A one-dimensional mixture of three Bose gases and one Fermi gas with contact repulsion

Spinless particles fill an infinite line, with ħ = 1, total density 1 and pair potentials λc δ(x − x′). We bound the ground-state energy per particle, E, at λ = 0.05, 0.2, 0.5 and 10.

Species | Density | Mass | c with A | c with B | c with C | c with D
A (boson) | 0.1 | 1 | 5 | 3 | 2 | 0
B (boson) | 0.4 | 1 | 3 | 4 | 1 | 2
C (boson) | 0.2 | 1 | 2 | 1 | 2 | 1
D (fermion) | 0.3 | 1 | 0 | 2 | 1 | –

Bounds on E and e(γ) are rounded outwards (lower ones down, upper ones up). Gaps come from the printed numbers.

A Lieb–Liniger gas of density n, inverse mass μ and coupling g has the energy density μn³e(γ)/2, with γ = g/(μn). Here e rises from γ at weak coupling to π²/3, and is enclosed from its integral equation, at the unrounded γ. The lowest state of any symmetry is bosonic, so this is a lower bound for any set of species that share μ and g. Split H into such pieces, where the μ's of those that hold a species add to at most its 1/mass, and the g's of those that hold a pair to at most its λc. The pieces' energies add to a lower bound. Like fermions never meet, so their coupling counts as ∞.

λ | Piece | n | μ | g | γ | e(γ) ≥ | Energy
0.05 | BCD | 0.9 | 0.067 | 0.05 | 0.829 | 0.55254 | 0.01349
0.05 | AB | 0.5 | 0.77 | 0.1 | 0.260 | 0.20790 | 0.01001
0.05 | AC | 0.3 | 0.215 | 0.05 | 0.775 | 0.52385 | 0.00152
0.05 | BD | 0.7 | 0.046 | 0.05 | 1.55 | 0.88360 | 0.00697
0.05 | A | 0.1 | 0.015 | 0.1 | 66.7 | 3.1012 | 0.00002
0.05 | D | 0.3 | 0.887 | ∞ | ∞ | 3.2898 | 0.03939
So E ≥ 0.0714. Unused coupling: AB 0.05, AC 0.05.
0.2 | BCD | 0.9 | 0.23 | 0.2 | 0.966 | 0.6224 | 0.0522
0.2 | AB | 0.5 | 0.61 | 0.4 | 1.31 | 0.7828 | 0.0298
0.2 | AC | 0.3 | 0.39 | 0.196 | 1.68 | 0.9316 | 0.0049
0.2 | BD | 0.7 | 0.16 | 0.2 | 1.79 | 0.9733 | 0.0267
0.2 | C | 0.2 | 0.38 | 0.004 | 0.0526 | 0.04768 | 0.0001
0.2 | D | 0.3 | 0.61 | ∞ | ∞ | 3.289 | 0.0271
So E ≥ 0.140. Unused coupling: AA 0.404, AB 0.2, AC 0.204.
0.5 | BCD | 0.9 | 0.36 | 0.5 | 1.54 | 0.8797 | 0.1154
0.5 | AB | 0.5 | 0.4 | 1 | 5.00 | 1.768 | 0.0442
0.5 | AC | 0.3 | 0.595 | 0.496 | 2.78 | 1.292 | 0.0104
0.5 | BD | 0.7 | 0.235 | 0.5 | 3.04 | 1.362 | 0.0549
0.5 | A | 0.1 | 0.005 | 1.004 | 2010 | 3.283 | 8×10⁻⁶
0.5 | C | 0.2 | 0.045 | 0.004 | 0.444 | 0.3313 | 0.0001
0.5 | D | 0.3 | 0.405 | ∞ | ∞ | 3.289 | 0.0180
So E ≥ 0.243. Unused coupling: AB 0.5, AC 0.504.
10 | BCD | 0.9 | 1 | 10 | 11.1 | 2.383 | 0.8686
10 | A | 0.1 | 1 | 50 | 500 | 3.263 | 0.0016
So E ≥ 0.870. Unused coupling: AB 30, AC 20, BB 30, BD 10, CC 10.

From above, a group of species shares one Lieb–Liniger wavefunction, with μ averaged over its particles and g over its pairs. Groups that overlap are independent, and add the mean field λc n n′ for each two of their species. Separate domains divide the line; n is then the density inside one, and its energy is weighted by its share.

λ | Group | Domain (share) | n | μ | g | γ | e(γ) ≤ | Energy
0.05 | AB | 1 (1) | 0.5 | 1 | 0.186 | 0.372 | 0.2847 | 0.01779
0.05 | C | 1 (1) | 0.2 | 1 | 0.1 | 0.500 | 0.3660 | 0.00146
0.05 | D | 1 (1) | 0.3 | 1 | ∞ | ∞ | 3.290 | 0.04442
Mean field adds 0.02100, so E ≤ 0.0847.
0.2 | AB | 1 (1) | 0.5 | 1 | 0.744 | 1.49 | 0.8574 | 0.0536
0.2 | C | 1 (1) | 0.2 | 1 | 0.4 | 2.00 | 1.051 | 0.0042
0.2 | D | 1 (1) | 0.3 | 1 | ∞ | ∞ | 3.290 | 0.0444
Mean field adds 0.0840, so E ≤ 0.187.
0.5 | AB | 1 (1) | 0.5 | 1 | 1.86 | 3.72 | 1.526 | 0.0954
0.5 | C | 1 (1) | 0.2 | 1 | 1 | 5.00 | 1.769 | 0.0071
0.5 | D | 1 (1) | 0.3 | 1 | ∞ | ∞ | 3.290 | 0.0444
Mean field adds 0.2100, so E ≤ 0.357.
10 | A | 1 (0.35) | 2/7 | 1 | 50 | 175 | 3.216 | 0.0131
10 | D | 1 (0.35) | 6/7 | 1 | ∞ | ∞ | 3.290 | 0.3626
10 | BC | 2 (0.65) | 12/13 | 1 | 220/9 | 26.5 | 2.847 | 0.7278
So E ≤ 1.104.

Method | λ = 0.05 | λ = 0.2 | λ = 0.5 | λ = 10
E ≥, pieces of one species (0.03 s per λ) | 0.0581 | 0.083 | 0.109 | 0.159
E ≥, pieces of up to two species (0.09 s) | 0.0687 | 0.128 | 0.213 | 0.535
E ≥, pieces of up to three species (0.1 s) | 0.0714 | 0.140 | 0.243 | 0.870
E ≥, pieces of up to four species (0.1 s) | 0.0714 | 0.140 | 0.243 | 0.870
E ≤, all independent | 0.0852 | 0.192 | 0.380 | 5.560
E ≤, one group | 1.6450 | 1.645 | 1.645 | 1.645
E ≤, all apart | 0.2120 | 0.424 | 0.668 | 1.511
E ≤, best grouping | 0.0847 | 0.187 | 0.357 | 1.104
best gap/upper bound | 16% | 25% | 32% | 21%